A particle in a polyiamond of 16 triangles

▼A ▲B ·· ·· ·· ··
▲C ▼D ▲E ▼F ·· ··
▼G ▲H ▼I ▲J ▼K ▲L
▲M ▼N ▲O ▼P ·· ··

These equilateral triangles of side 1 are joined along their common edges. Bound the lowest eigenvalue λ₁ of the continuum −∇² with hard walls. How much must be known about the higher levels?

Bounds are rounded outwards (lower ones down, upper ones up), and the tabulated levels μ are rounded down and Ritz values up. Gaps come from the printed bounds.

The area is 4√3, so Faber–Krahn gives λ₁ ≥ 2.622. Along the three lattice directions, chord lengths ℓ are at most (4, 3, 3) in I; (3, 3, 3) in H; (4, 3, 2) in E and J. Each chord costs at least π²/ℓ², |∇ψ|² is 2/3 of the three squared derivatives' sum, and no triangle, listed or not, has a smaller Σ1/ℓ² than the first, so λ₁ ≥ (2π²/3)(1/16 + 1/9 + 1/9) ≥ 1.873.

Crouzeix–Raviart functions are linear on each triangle and match only at edge midpoints. Their lowest level μ obeys μu = 16u − 4s, where s sums u over the other edges of an edge's two triangles. By Collatz–Wielandt, the largest s/u for any positive u on the 17 inner edges bounds μ from below:

edge | u | s | s/u ≤
AB | 10 | 31 | 3.100
BD | 31 | 10 + 35 + 56 = 101 | 3.259
CD | 35 | 31 + 27 + 56 = 114 | 3.258
CG | 27 | 35 + 51 = 86 | 3.186
DE | 56 | 31 + 35 + 41 + 76 = 183 | 3.268
EF | 41 | 56 + 76 = 132 | 3.220
EI | 76 | 56 + 41 + 79 + 72 = 248 | 3.264
GH | 51 | 27 + 79 + 59 = 165 | 3.236
HI | 79 | 76 + 51 + 59 + 72 = 258 | 3.266
HN | 59 | 51 + 79 + 29 + 34 = 193 | 3.272
IJ | 72 | 76 + 79 + 39 + 41 = 235 | 3.264
JK | 39 | 72 + 41 + 12 = 125 | 3.206
JP | 41 | 72 + 39 + 23 = 134 | 3.269
KL | 12 | 39 | 3.250
MN | 29 | 59 + 34 = 93 | 3.207
NO | 34 | 59 + 29 + 23 = 111 | 3.265
OP | 23 | 41 + 34 = 75 | 3.261

So μ ≥ 16 − 4×193/59 = 172/59, from HN. Liu's bound 1/λ₁ ≤ 1/μ + (0.1893h)² allows for what such functions miss on triangles of side h. With h = 1 it gives λ₁ ≥ 2.639. From above, take a continuous piecewise linear ψ with these values on the lattice with h = 1/2, where dots lie on the wall:

 ·   ·   ·
   ·   1   ·
     ·   5   ·   ·   ·
   ·   9  11   6   ·
 ·   9  17  15   ·   ·   ·
   ·  13  20  15   6   1   ·
     ·  14  17  10   ·   ·   ·
   ·   5  10   8   ·
 ·   ·   ·   ·   ·

With Σψ² = 2464 and Σψψ′ = 5614 over neighbouring pairs, λ₁ ≤ 32(7392 − 5614)/(7392 + 5614) ≤ 4.375. On finer meshes, the same two methods give:

h | edges | μ | lower | upper | gap/upper | time
1/2 | 82 | 3.4973 | 3.391 | 4.369 | 22% | 10 ms
1/4 | 356 | 3.703 | 3.672 | 4.003 | 8.3% | 20 ms
1/8 | 1480 | 3.781 | 3.773 | 3.891 | 3.0% | 50 ms
1/16 | 6032 | 3.8112 | 3.809 | 3.853 | 1.1% | 0.3 s (also bounding λ₂ to λ₅)

The finest mesh also proves λ₂ ≥ ρ = 7.48. For a normalized trial state u of energy Λ < ρ and a field σ with div σ = −Λu, let η² = ∫|σ − ∇u|². Lehmann–Goerisch gives 1/λ₁ ≤ 1/Λ + ρη²/(Λ²(ρ − Λ)).

degree | triangles | η² | lower | upper Λ | gap/upper | time
2 | 64 | 0.077 | 3.73 | 3.89 | 4.1% | 20 ms
4 | 64 | 0.0183 | 3.805 | 3.843 | 0.99% | 20 ms
2 | 164, graded | 0.013 | 3.816 | 3.843 | 0.70% | 20 ms
4 | 264, graded | 8.9×10⁻⁵ | 3.83080 | 3.83099 | 0.0050% | 60 ms

Keep degree 4 without grading, whose lowest Ritz values are 3.843, 7.517, 10.90 and 13.35. With n states, ρ must bound level n + 1 and exceed the n-th of these.

n | source of ρ | ρ | λ₁ ≥ | gap/3.843
1 | two equal discs (Krahn–Szegő) | 5.24 | 3.774 | 1.8%
1 | h = 1/2 | 6.60 | 3.799 | 1.1%
1 | h = 1/4 | 7.23 | 3.803 | 1.0%
1 | h = 1/16 | 7.48 | 3.805 | 0.99%
2 | h = 1/16 | 10.7 | 3.813 | 0.78%
4 | h = 1/16 | 14.9 | 3.817 | 0.68%